Fermions at fillings 3/8, 1/2 and 3/5 of the lowest Landau level, with V₁ = 1, V₃ = 1 and V₅ = 0.5

Spin-polarized fermions on the infinite plane are confined to the lowest Landau level, with ν particles per flux quantum. A pair with relative angular momentum m costs Vₘ, with V₁ = 1, V₃ = 1 and V₅ = 0.5, and all others zero. We bound e, the least energy per particle, in this projected model.

Bounds are rounded outwards: lower ones down, and upper ones (the trial states' energies) up. Gaps and percentages come from the printed numbers.

The guiding centres Rⱼ have a structure factor s = ⟨|Σⱼ exp(ik·Rⱼ)|²⟩/N ≥ 0, averaged over angles and without the mean density's peak. Write x = k² and [f] = ∫s f exp(−x/2) dx. A particle has on average aₘ = 2ν − 2(−1)ᵐ + [Lₘ] ≥ 0 partners of relative angular momentum m, with Laguerre's Lₘ(x). The statistics make aₘ = 0 for even m. Pairs of holes can't be negative in number either, so aₘ ≥ 8 − 4/ν for odd m. With U = L₁ + L₃ + 0.5L₅ = 5/2 − (13/2)x + 4x² − x³ + (5/48)x⁴ − (1/240)x⁵, e = ½ΣVₘaₘ = 2.5ν + 2.5 + [U]/2. Since s ≥ 0, any W ≤ U has [W] ≤ [U]. A certificate is a W whose moment the constraints bound from below. Interval arithmetic proves each inequality for all x > 0.

Those are the pair constraints. For three-fermion operators O, ⟨O†O + OO†⟩ ≥ 0 gives matrix conditions on the same unknowns. T2 is for a pair with odd m and a hole with angular momentum j about it, up to some m + j. Its diagonal is aₘ/4 + [ψ] ≥ 1, where ψ = 2(i!/(i + l)!) xˡ Lᵢ⁽ˡ⁾(x)² exp(−x/2), i = min(m, j) and l = |m − j|. T1 is for three particles, up to some total angular momentum, and starts with 3a₁ + a₃ ≥ 16 − 16/(3ν).

ν = 3/8. Use T2 for m = 1 and j = 1, with ψ = 2(1 − x)² exp(−x/2). The optimum with pair constraints alone violates it, with a₁/4 + [ψ] = 0.874.
W = −2.408L₀ + 0.24475L₁ − 1.158L₂ − 0.747L₄ + 0.1L₅ − 0.19L₆ + 0.979ψ = −4.15825 + 5.69925x − 7.49x²/2 + 5.788x³/6 − 3.097x⁴/24 + 1.04x⁵/120 − 0.19x⁶/720 + 0.979ψ ≤ U

x | 0.5 | 1 | 1.6 | 4 | 6.7 | 10 | 15.8
U | 0.131 | −0.900 | −1.117 | −1.100 | −8.601 | −37.50 | −657
W | −1.751 | −1.360 | −1.118 | −2.399 | −8.612 | −43.57 | −658

So [W] = −8.7165 + 8.3165ν + 0.1a₅ + 0.979(a₁/4 + [ψ] − 1), and e ≥ 55/16 − 2.79890625 = 0.63859375.

ν = 1/2. Use T2 for m = 1 and j = 1, with ψ = 2(1 − x)² exp(−x/2). The optimum with pair constraints alone violates it, with a₁/4 + [ψ] = 0.871.
W = −2.442L₀ + 0.226L₁ − 1.221L₂ − 0.833L₄ + 0.006L₅ − 0.237L₆ + 0.904ψ = −4.501 + 6.94x − 9.714x²/2 + 8.012x³/6 − 4.358x⁴/24 + 1.416x⁵/120 − 0.237x⁶/720 + 0.904ψ ≤ U

x | 0.5 | 1 | 1.5 | 2 | 4 | 6.3 | 10 | 16.3
U | 0.131 | −0.900 | −1.129 | −0.967 | −1.100 | −6.995 | −37.50 | −813
W | −1.737 | −1.253 | −1.132 | −1.250 | −2.540 | −7.002 | −49.48 | −813

So [W] = −9.026 + 9.002ν + 0.006a₅ + 0.904(a₁/4 + [ψ] − 1), and e ≥ 3.75 − 2.2625 = 1.4875.

ν = 3/5. Use T2 for m = 1 and j = 1, with ψ = 2(1 − x)² exp(−x/2). The optimum with pair constraints alone violates it, with a₁/4 + [ψ] = 0.864.
W = −2.42L₀ + 0.2425L₁ − 1.17L₂ − 0.76L₄ + 0.09L₅ − 0.2L₆ + 0.97ψ = −4.2175 + 5.8875x − 7.83x²/2 + 6.14x³/6 − 3.31x⁴/24 + 1.11x⁵/120 − 0.2x⁶/720 + 0.97ψ ≤ U

x | 0.5 | 1 | 1.6 | 4 | 6.7 | 10 | 15.8
U | 0.131 | −0.900 | −1.117 | −1.100 | −8.601 | −37.50 | −657
W | −1.755 | −1.351 | −1.126 | −2.424 | −8.682 | −44.39 | −660

So [W] = −3.614 + 0.09(a₅ − 4/3) + 0.97(a₁/4 + [ψ] − 1), and e ≥ 4 − 1.807 = 2.193.

Upper bounds come from Hartree–Fock states. Uniform occupation gives 2νΣVₘ, and each density wave adds its direct energy less its exchange. Laughlin's 1/p state has aₘ = 0 for m < p, so its energy is at most the largest that the constraints then allow. Two crystals that converged poorly are left out.

State | ν = 3/8 | ν = 1/2 | ν = 3/5
uniform occupation | 1.875 | 2.500 | 3.000
stripes | 1.292 (period 5.7) | 2.005 (period 5.7) | 2.618 (period 5.7)
triangular Wigner crystal | 1.657 | – | –
triangular crystal of 2-particle bubbles | 1.247 | 2.118 | 2.613 (of holes)
triangular crystal of 3-particle bubbles | 1.334 | 2.041 | 2.637 (of holes)
domains of Laughlin's 1/3 and 2/3 | 2.344 | 3.008 | 3.340

Optimized lower bounds follow, first from the pair constraints up to a given m, and last with one group of them left out.

Constraints | ν = 3/8 | ν = 1/2 | ν = 3/5 | Time
m ≤ 5 | 0.167 | 0.703 | 1.846 | 0.03 s
m ≤ 7 | 0.600 | 1.452 | 2.167 | 0.04 s
m ≤ 11 | 0.615 | 1.458 | 2.181 | 0.06 s
m ≤ 15 | 0.630 | 1.470 | 2.189 | 0.09 s
m ≤ 19 | 0.644 | 1.484 | 2.197 | 0.1 s
pairs and T1 to 15 | 0.713 | 1.680 | 2.272 | 0.2 s
pairs and T2 to 4 | 0.694 | 1.515 | 2.238 | 0.09 s
pairs and T2 to 10 | 0.879 | 1.699 | 2.360 | 0.5 s
pairs and T1 to 15 and T2 to 16 | 0.952 | 1.768 | 2.409 | 1.6 s
m ≤ 19 without aₘ ≥ 0 | 0.596 | 1.477 | 2.197 | –
m ≤ 19 without hole pairs | – | – | 2.185 | –

With gaps relative to the best trial energy:
At ν = 3/8, 0.952 ≤ e ≤ 1.247 (24%); T1 and T2 close 51% of the gap that pairs leave.
At ν = 1/2, 1.768 ≤ e ≤ 2.005 (12%); T1 and T2 close 55% of the gap that pairs leave.
At ν = 3/5, 2.409 ≤ e ≤ 2.613 (7.8%); T1 and T2 close 51% of the gap that pairs leave.

The first amplitudes at the relaxations' optima are uncertified, and 0 means under 0.0005.

m | 1 | 3 | 5 | 7
ν = 3/8: aₘ with pair constraints | 1.29 | 0 | 0 | 5.54
with T1 and T2 | 1.22 | 0.49 | 0.41 | 3.62
in the best trial state | 1.09 | 0.66 | 1.47 | 1.92
ν = 1/2: aₘ with pair constraints | 1.96 | 1.00 | 0.02 | 5.58
with T1 and T2 | 1.72 | 1.32 | 1.01 | 3.73
in the best trial state | 1.80 | 1.30 | 1.81 | 2.20
ν = 3/5: aₘ with pair constraints | 2.39 | 1.33 | 1.33 | 4.95
with T1 and T2 | 2.22 | 1.75 | 1.70 | 3.76
in the best trial state | 2.09 | 1.91 | 2.45 | 2.71